Order of two Bloch levels at Γ in a monoclinic lattice with space group Pm

A particle in the infinite continuum has H = −∇² + V, with

V = 0.2 C₁ − 0.2 C₂ + 0.2 C₃ + 0.1 C₄
C₁ = cos x
C₂ = sin x
C₃ = cos x cos y
C₄ = sin(x − z)

The coordinates are the phases bᵢ·r of the cell's reciprocal basis, so ∇² = ∂x² + 0.5∂x∂z + 0.75∂y² + 2∂z², with energies in units of ħ²b₁²/2m. Reciprocal vectors G = (h, j, l) have integer entries, and |G|² = h² + 0.5hl + 0.75j² + 2l².

At Bloch vector k = (0, 0, 0), sector A is even under (x, y, z) → (x, −y, z). Sector B is odd under (x, −y, z). Bound their lowest levels, E_A and E_B, and Δ = E_B − E_A.

Bounds are rounded outwards (lower ones down, upper ones up). Percentages, and bounds on Δ for this V, come from the printed numbers.

Term by term V ≥ −(0.2×1 + 0.2×1 + 0.2×1 + 0.1×1) = −0.7, and subdividing the cell proves V ≥ v = −0.548.

Sector A has symmetrized waves of kinetic energy 0, 0.75, 1, …, of which eleven are needed.

function | kinetic energy t | mean square
f₁ = 1 | 0 | 1
f₂ = cos y | 0.75 | 1/2
f₃ = cos x | 1 | 1/2
f₄ = sin x | 1 | 1/2
f₅ = cos x cos y | 1.75 | 1/4
f₆ = sin z | 2 | 1/2
f₇ = sin(x − z) | 2.5 | 1/2
f₈ = cos 2x | 4 | 1/2
f₉ = sin 2x | 4 | 1/2
f₁₀ = cos 2x cos y | 4.75 | 1/4
f₁₁ = sin(2x − z) | 5 | 1/2

C₁f₁ = f₃
C₂f₁ = f₄
C₃f₁ = f₅
C₄f₁ = f₇
Vf₁ = 0.2 f₃ − 0.2 f₄ + 0.2 f₅ + 0.1 f₇
C₁f₃ = (1/2) f₁ + (1/2) f₈
C₂f₃ = (1/2) f₉
C₃f₃ = (1/2) f₂ + (1/2) f₁₀
C₄f₃ = −(1/2) f₆ + (1/2) f₁₁
Vf₃ = 0.1 f₁ + 0.1 f₂ − 0.05 f₆ + 0.1 f₈ − 0.1 f₉ + 0.1 f₁₀ + 0.05 f₁₁

So f₁ has energy θ = 0, and squared couplings (after normalization) w₃ = 0.2²/2 = 0.02, w₄ = 0.2²/2 = 0.02, w₅ = 0.2²/4 = 0.01 and w₇ = 0.1²/2 = 0.005. Orthogonal to f₁ and f₃, H ≥ t + v ≥ 0.75 − 0.548 = 0.202. So E = −0.0684 is a lower bound if the Schur complement of H − E on f₁ and f₃ is nonnegative. Each other function lowers that by at most the product of its couplings over t + v − E, which leaves [[a, b], [b, c]], with
a = 0.0684 − 0.02/0.5204 − 0.01/1.2704 − 0.005/2.0204 ≥ 0.01962
c = 0.5342 − 0.005/0.2704 − 0.00125/1.5204 − 0.01/3.5204 − 0.0025/4.2704 − 0.00125/4.5204 ≥ 0.51118
b = 0.1
As a > 0 and ac ≥ b², E_A ≥ −0.0684. From above, f₁ + u f₃ has energy (0.2 u + 0.5 u²)/(1 + 0.5 u²), and u = −0.2 gives E_A ≤ −0.0196.

Sector B starts at t = 0.75, 1.75, 1.75, …, of which ten are needed.

function | t | mean square
g₁ = sin y | 0.75 | 1/2
g₂ = sin x sin y | 1.75 | 1/4
g₃ = cos x sin y | 1.75 | 1/4
g₄ = sin y cos z | 2.75 | 1/4
g₅ = sin(x − z) sin y | 3.25 | 1/4
g₆ = cos x sin 2y | 4 | 1/4
g₇ = sin 2x sin y | 4.75 | 1/4
g₈ = cos 2x sin y | 4.75 | 1/4
g₉ = cos(2x − z) sin y | 5.75 | 1/4
g₁₀ = sin 2x sin 2y | 7 | 1/4

C₁g₁ = g₃
C₂g₁ = g₂
C₃g₁ = (1/2) g₆
C₄g₁ = g₅
Vg₁ = −0.2 g₂ + 0.2 g₃ + 0.1 g₅ + 0.1 g₆
C₁g₂ = (1/2) g₇
C₂g₂ = (1/2) g₁ − (1/2) g₈
C₃g₂ = (1/4) g₁₀
C₄g₂ = (1/2) g₄ − (1/2) g₉
Vg₂ = −0.1 g₁ + 0.05 g₄ + 0.1 g₇ + 0.1 g₈ − 0.05 g₉ + 0.05 g₁₀

Here θ = 0.75, and w₂ = 0.2²/2 = 0.02, w₃ = 0.2²/2 = 0.02, w₅ = 0.1²/2 = 0.005 and w₆ = 0.1²/2 = 0.005. Keeping g₁ and g₂, with E = 0.6878 below 1.75 − 0.548:
a = 0.0622 − 0.02/0.5142 − 0.005/2.0142 − 0.005/2.7642 ≥ 0.01901
c = 0.5311 − 0.00125/1.5142 − 0.01/3.5142 − 0.00125/4.5142 − 0.00125/5.7642 ≥ 0.52693
b = −0.1
As a > 0 and ac ≥ b², E_B ≥ 0.6878. From above, g₁ + u g₂ has energy (0.75 − 0.2 u + 0.875 u²)/(1 + 0.5 u²), and u = 0.2 gives E_B ≤ 0.7304.

So far 0.7074 ≤ Δ ≤ 0.7988, which already puts A lower. Now let P project on a sector's n functions of least kinetic energy, listed above or not. Ritz's upper bound ignores the rest. Schur's lower bound keeps the couplings to them, but lowers V to −0.548 among them. Aronszajn's lowers W = V + 0.548 ≥ 0 to WP(PWP)⁻¹PW, and also bounds the second level, which Temple's inequality needs.

sector | n | Ritz (upper) | Schur | Aronszajn | Temple | (upper − best lower)/splitting | time
A | 1 | 0.000 | −0.085 | −0.075 | −0.273 | 9.9% | 4 ms
A | 4 | −0.038 | −0.050 | −0.050 | −0.062 | 1.6% | 4 ms
A | 10 | −0.04644 | −0.04684 | −0.04683 | −0.04846 | 0.052% | 4 ms
A | 23 | −0.04664 | −0.04681 | −0.04680 | −0.04758 | 0.021% | 5 ms
A | 56 | −0.04678356 | −0.04678414 | −0.04678414 | −0.04679078 | 7.7×10⁻⁵% | 10 ms
B | 1 | 0.750 | 0.670 | 0.679 | 0.639 | 9.4% | 3 ms
B | 3 | 0.7115 | 0.7069 | 0.7070 | 0.7009 | 0.60% | 3 ms
B | 8 | 0.7095 | 0.7074 | 0.7074 | 0.7037 | 0.28% | 3 ms
B | 18 | 0.707788 | 0.707718 | 0.707719 | 0.707448 | 0.0091% | 4 ms
B | 41 | 0.70772544 | 0.70772500 | 0.70772500 | 0.70772144 | 5.8×10⁻⁵% | 6 ms

Hence 0.75450856 ≤ Δ ≤ 0.75450958, and A is lower. Among all the levels at this k (uncertified), E_A is band 1 and E_B is band 3.

First-order perturbation theory gives Δ = 0.75. Second order gives 0 − 0.04/1 − 0.01/1.75 − 0.005/2.5 ≈ −0.04771 for A, which is provably too low, by about 0.12% of |Δ|. For B it gives 0.75 − 0.04/1 − 0.005/2.5 − 0.005/3.25 ≈ 0.70646, which is provably too low, by about 0.17% of |Δ|.

By Hellmann–Feynman, ⟨C⟩ is a level's slope in that term's amplitude. Every term has mean 0 in f₁ and g₁. The means in the converged states are uncertified, and the last column is proved.

term | mean in state A | in state B | Δ without the term
C₁ | −0.19 | −0.19 | [0.754, 0.755]
C₂ | 0.19 | 0.19 | [0.754, 0.755]
C₃ | −0.06 | −0.02 | [0.749, 0.751]
C₄ | −0.04 | −0.04 | [0.754, 0.755]